Bounds on the spin states of two spin-3/2 ions joined by a ligand at 135°

The cluster has eight orbitals and 10 electrons, with model parameters in eV:
- ions A and B: orbitals d₁, d₂ and d₃ at ε = −10; U = 6, J = 1
- ligand L: orbitals x and y at ε = −8; U = 4, J = 0.8
Each atom has Σ εᵢnᵢ + U Σ nᵢ↑nᵢ↓, plus Kanamori's (U − 5J/2)nᵢnⱼ − 2J Sᵢ·Sⱼ + J(c†ᵢ↑c†ᵢ↓cⱼ↓cⱼ↑ + h.c.) for each pair of its orbitals. The hopping −t Σσ (c†ᵢσ cⱼσ + h.c.) has t = 0.92 for A(d₁)–L(x); t = −0.92 for B(d₁)–L(x); t = 0.38 for A(d₁)–L(y) and B(d₁)–L(y).

E(S) is this finite model's lowest energy with total spin S, measured from −58 eV, the rounded minimum without hopping. Which spin is lowest, and how much of the Hilbert space does a proof need?

Bounds are rounded outwards (lower ones down, upper ones up, after a tiny safety margin that can shift even round values). Differences and percentages come from the printed numbers.

Write n(s) for an atom with n electrons and spin s. The atomic multiplets used below are
- A and B: 2(1) at −17; 2(0) at −15; 3(3/2) at −21; 3(1/2) at −18; 4(1) at −17; 4(0) at −15
- L: 2(1) at −14.4; 2(0) at −12.8 and −11.2; 3(1/2) at −16; 4(0) at −16

Sort the states of spin S into classes by the multiplet on each atom, merging classes that differ by a symmetry of the bond pattern. If a state's parts have lengths xₖ, then ⟨H⟩ ≥ Σ fₖxₖ² − 2Σ τₖₗxₖxₗ, where fₖ is class k's atomic energy and τₖₗ, for l < k, is the norm of the hopping between two classes. So this comparison matrix's lowest eigenvalue bounds E(S) from below. H also conserves the parity of the electron count in each of {A(d₁), L(x), L(y), B(d₁)}, A(d₂), A(d₃), B(d₂) and B(d₃), so each parity sector can have its own matrix, and E(S) is at least the least of their bounds. Numerically a lowest state lies in (even, odd, odd, odd, odd) for S = 0 and 3. There the matrix has 13 classes for S = 0 and three classes for S = 3.

class | A L B | f | τ to earlier rows, S = 0 | τ to earlier rows, S = 3 | x² at the bound, S = 0 | true weight
1 | 3(3/2) 4(0) 3(3/2) | 0 | – | – | 0.887 | 0.896
2 | 4(1) 3(1/2) 3(3/2) | 4 | 1.41 to 1 | 1.41 to 1 | 0.108 | 0.101
3 | 3(1/2) 4(0) 3(1/2) | 6 | – | no such state | 0.00002 | <10⁻⁵
4 | 4(1) 3(1/2) 3(1/2) | 7 | 1.41 to 3 | no such state | 0.0003 | 0.00007
5 | 4(1) 4(0) 2(1) | 8 | 1.15 to 2, 0.813 to 4 | no such state | 0.002 | 0.001
6 | 4(0) 3(1/2) 3(1/2) | 9 | 1.41 to 3 | no such state | <10⁻⁵ | <10⁻⁵
7 | 4(1) 2(1) 4(1) | 9.6 | 0.813 to 2, 1.15 to 4 | 1.41 to 2 | 0.0008 | 0.0003
8 | 4(1) 2(0) 4(1) | 11.2 | 1.15 to 2, 0.813 to 4 | no such state | 0.001 | 0.001
9 | 4(1) 2(1) 4(0) | 11.6 | 0.995 to 4, 0.995 to 6 | no such state | <10⁻⁵ | <10⁻⁵
10 | 4(0) 4(0) 2(0) | 12 | 1.41 to 6 | no such state | <10⁻⁵ | <10⁻⁵
11 | 4(1) 2(0) 4(1) | 12.8 | 1.15 to 2, 0.813 to 4 | no such state | 0.0009 | 0.0004
12 | 4(0) 2(0) 4(0) | 15.2 | 1.41 to 6 | no such state | <10⁻⁵ | <10⁻⁵
13 | 4(0) 2(0) 4(0) | 16.8 | 1.41 to 6 | no such state | <10⁻⁵ | <10⁻⁵

With their entries unrounded, the matrices' lowest eigenvalues are at least −0.4907 and −0.4644. Next, keep all states below a cut in f. Alone they give an upper bound. Keeping their coupling to the rest, whose own block is replaced by floors from its comparison matrix, gives a lower bound. For S = 0 the cuts keep 1, 13, 291 and 647 of 1176 states. The last row is a verified diagonalization, and the others took 18 s in all.

method | E(0) | E(1) | E(2) | E(3)
classes by charge alone | ≥ −0.9408 | ≥ −0.9408 | ≥ −0.7392 | ≥ −0.4719
classes by multiplet | ≥ −0.5017 | ≥ −0.5981 | ≥ −0.5966 | ≥ −0.4719
classes by multiplet and parity | ≥ −0.4907 | ≥ −0.5400 | ≥ −0.5424 | ≥ −0.4644
cut at 1 eV | [−0.491, 0.001] | [−0.541, 0.001] | [−0.543, 0.001] | [−0.465, 0.001]
cut at 6 eV | [−0.4906, −0.4457] | [−0.5107, −0.4457] | [−0.4791, −0.4457] | [−0.4551, −0.4457]
cut at 10 eV | [−0.4728, −0.4562] | [−0.4699, −0.4560] | [−0.4640, −0.4556] | [−0.4551, −0.4550]
cut at 16 eV | [−0.4728, −0.4727] | [−0.4699, −0.4698] | [−0.4640, −0.4639] | [−0.4551, −0.4550]
all states | [−0.47275, −0.47274] | [−0.46984, −0.46983] | [−0.46398, −0.46397] | [−0.45506, −0.45505]

For S = 0 the multiplet bound in the sector shown misses the last row's upper end by 0.01796 eV, or 3.8% of |E(0)|, which measures the gain from hopping. Making the true state's couplings between classes all negative changes nothing, so the slack comes from its parts not attaining the norms and floors. The ground state is a singlet, and the triplet is 2.90 to 2.92 meV higher. Given its upper bound, the rows down to the cut at 10 eV already exclude the other spins shown. Comparing the bounds by multiplet and parity with each other would wrongly favour S = 2. Successive intervals from S = 0 are in the ratio 1 : 2.01 : 3.07, where a Heisenberg coupling gives 1 : 2 : 3 and pure double exchange gives equal ones.

With every hopping scaled, the bound by multiplet and parity and a numerical eigenvector give these brackets.

factor | E(0) | E(1) | E(2) | E(3) | width/|E(0)|
0.25 | [−0.03095, −0.03086] | [−0.03114, −0.03084] | [−0.03116, −0.03081] | [−0.03083, −0.03077] | 0.29%
0.5 | [−0.1236, −0.1222] | [−0.1267, −0.1220] | [−0.1269, −0.1216] | [−0.12170, −0.12096] | 1.1%
1.5 | [−1.092, −1.014] | [−1.330, −1.003] | [−1.319, −0.980] | [−0.979, −0.943] | 7.7%
2 | [−1.913, −1.707] | [−2.554, −1.682] | [−2.446, −1.629] | [−1.615, −1.536] | 12%